Two-sided bounds on the ionization energies of diketene

Diketene, C₄H₄O₂, has the SMILES C=C1CC(=O)O1, whose order numbers its heavy atoms. The conformer taken has these (x, y, z) in Å and their images under x → −x: C1 (0, 0.61, −1.69), C2 (0, 0.30, −0.40), C3 (0, −0.91, 0.50), C4 (0, 0.16, 1.60), O5 (0, 0.23, 2.79), O6 (0, 1.21, 0.68), H on C1 (0, 1.64, −2.02), H on C1 (0, −0.17, −2.44), H on C3 (−0.89, −1.54, 0.48). Ĥ is the Coulomb Hamiltonian of 8 electrons (36 more are frozen) in 8 orbitals: 17a′² 3a″² 18a′² 4a″² of Hartree–Fock (RHF) in cc-pVDZ, and the span of their 4 most occupied MP2 natural virtuals. Its rounded integrals define a finite-basis problem, not the continuum one. Energies are in eV, with totals counted from E(RHF) = −303.508 Eh. The Fock levels are 17a′ −14.39 (31% on O6), 3a″ −14.16 (53% on O5), 18a′ −12.43 (59% on O5), 4a″ −10.14 (50% on C1), 5a″ 6.86 (49% on C2), 6a″ 9.67 (57% on C4), 19a′ 19.23 and 20a′ 24.35. Percentages are uncertified weights of orbitals on atoms and, below, of vectors in excitations i → a of the RHF determinant (only the largest are listed).

ψ is the lowest of 900 ¹A′ states (in Cs). Bound the vertical ionization energies I₁ ≤ I₂ ≤ …, counted within each symmetry, to ²A″ and ²A′ states of C₄H₄O₂⁺ in the same orbitals, with trial spaces of up to n + 1 holes and n particles (1h, 2h1p, …) and sharp floors under higher levels. Bounds are rounded outwards. Widths are taken from the printed bounds; other table entries, intermediate steps and diagnostics use unrounded values.

As exceptions, the intervals for I + ε and comparisons between bounds come from the printed numbers. In the tables, the Ritz value θ₁ is an upper bound, and so is rounded up.

A converged Temple bound fixes ψ's energy at −1.7975. Counted from there, Ritz values θ_j are upper bounds on I_j. Let W be the Gram matrix of their residuals, with W₁₁ = σ₁². Let β_m be level m + 1, rounded down after an untimed diagonalization and proved by a Cholesky factorization, so that I_(m+1) ≥ β_m. If θ_m < β_m, the eigenvalues of the m×m matrix θ_j δ_jk − W_jk/√((β_m − θ_j)(β_m − θ_k)) are lower bounds on I₁ to I_m (Lehmann; Temple for m = 1).

²A″ has 1176 states, beginning with 95% 4a″ hole, 90% 3a″ hole, 81% 4a″² → 5a″ and 76% 3a″ 4a″ → 5a″, and β₁ = 13.79, β₂ = 18.11 and β₃ = 20.66. The bare 4a″ hole has θ = 10.138 + 1.798, and 10% of its variance is from 2h1p terms; its largest part is 27% 3a″ 18a′ 4a″ → 6a″ 19a′. At 3h2p, θ₁ = 10.541, θ₂ = 13.884, W₁₁ = 2.856, W₂₂ = 4.876 and |W₁₂| = 0.4655. Temple gives I₁ ≥ 10.541 − 2.856/(13.79 − 10.541) ≈ 9.66. For m = 2 the diagonal is 10.541 − 2.856/7.569 = 10.16 and 13.884 − 4.876/4.226 = 12.73, and the coupling 0.4655/√(7.569×4.226) = 0.0823, so I₁ ≥ 10.16 and I₂ ≥ 12.73.
space | size | ms | θ₁ | σ₁ | I₁ ≥ (m = 1) | I₁ ≥ (m = 2) | I₁ ≥ (m = 3) | I₂ without β₁
1h | 2 | 2 | 11.94 | 7.68 | −19.86 | −13.45 | – | [2.39, 15.96]
2h1p | 34 | 3 | 11.63 | 7.14 | −11.91 | 1.85 | −24.54 | [5.71, 14.93]
3h2p | 206 | 6 | 10.55 | 1.69 | 9.66 | 10.16 | −0.75 | [12.73, 13.89]
4h3p | 588 | 23 | 10.52 | 1.17 | 10.09 | 10.33 | 10.37 | [13.58, 13.82]
5h4p | 970 | 88 | 10.4984 | 0.160 | 10.4905 | 10.4949 | 10.4957 | [13.782, 13.795]
6h5p | 1142 | 140 | 10.4982 | 0.0695 | 10.4966 | 10.4974 | 10.4976 | [13.7925, 13.7938]
At 5h4p, m = 3 is 2.9 times as tight as Temple. At 3h2p, m = 3 is 13 times looser than Temple.

²A′ has 1176 states, beginning with 91% 18a′ hole, 92% 17a′ hole, 89% 18a′ 4a″ → 5a″ and 90% 17a′ 4a″ → 5a″, and β₁ = 14.04, β₂ = 17.63 and β₃ = 19.75. The bare 18a′ hole has θ = 12.429 + 1.798, and 33% of its variance is from 2h1p terms; its largest part is 16% 3a″² 18a′ → 6a″². At 3h2p, Temple gives I₁ ≥ 11.975 − 2.422²/(14.04 − 11.975) ≈ 9.13.
space | size | ms | θ₁ | σ₁ | I₁ ≥ (m = 1) | I₁ ≥ (m = 2) | I₁ ≥ (m = 3) | I₂ without β₁
1h | 2 | 2 | 14.23 | 8.25 | – | −33.56 | – | [−5.78, 16.19]
2h1p | 34 | 3 | 13.14 | 6.26 | −30.45 | −13.36 | −77.25 | [4.40, 15.69]
3h2p | 206 | 5 | 11.98 | 2.42 | 9.13 | 10.93 | 1.33 | [12.25, 14.16]
4h3p | 588 | 24 | 11.90 | 1.40 | 10.98 | 11.55 | 11.64 | [13.47, 14.11]
5h4p | 970 | 110 | 11.866 | 0.365 | 11.804 | 11.842 | 11.848 | [14.023, 14.052]
6h5p | 1142 | 150 | 11.8638 | 0.112 | 11.8579 | 11.8615 | 11.8621 | [14.0423, 14.0503]
At 4h3p, m = 3 is 3.5 times as tight as Temple. At 3h2p, m = 3 is 3.7 times looser than Temple.

The best bounds, including those from β, compare with Koopmans' theorem (ε is the Fock level, as rounded) as follows, for the distinct tabulated levels enclosed to within 2 eV:
state | largest part | I | width/I | Koopmans' −ε | I + ε
1 ²A″ | 95% 4a″ hole | [10.4976, 10.4982] | 0.0057% | 10.14 | [0.3576, 0.3582]
1 ²A′ | 91% 18a′ hole | [11.8621, 11.8638] | 0.014% | 12.43 | [−0.5679, −0.5662]
2 ²A″ | 90% 3a″ hole | [13.7925, 13.7938] | 0.0094% | 14.16 | [−0.3675, −0.3662]
2 ²A′ | 92% 17a′ hole | [14.0423, 14.0503] | 0.057% | 14.39 | [−0.3477, −0.3397]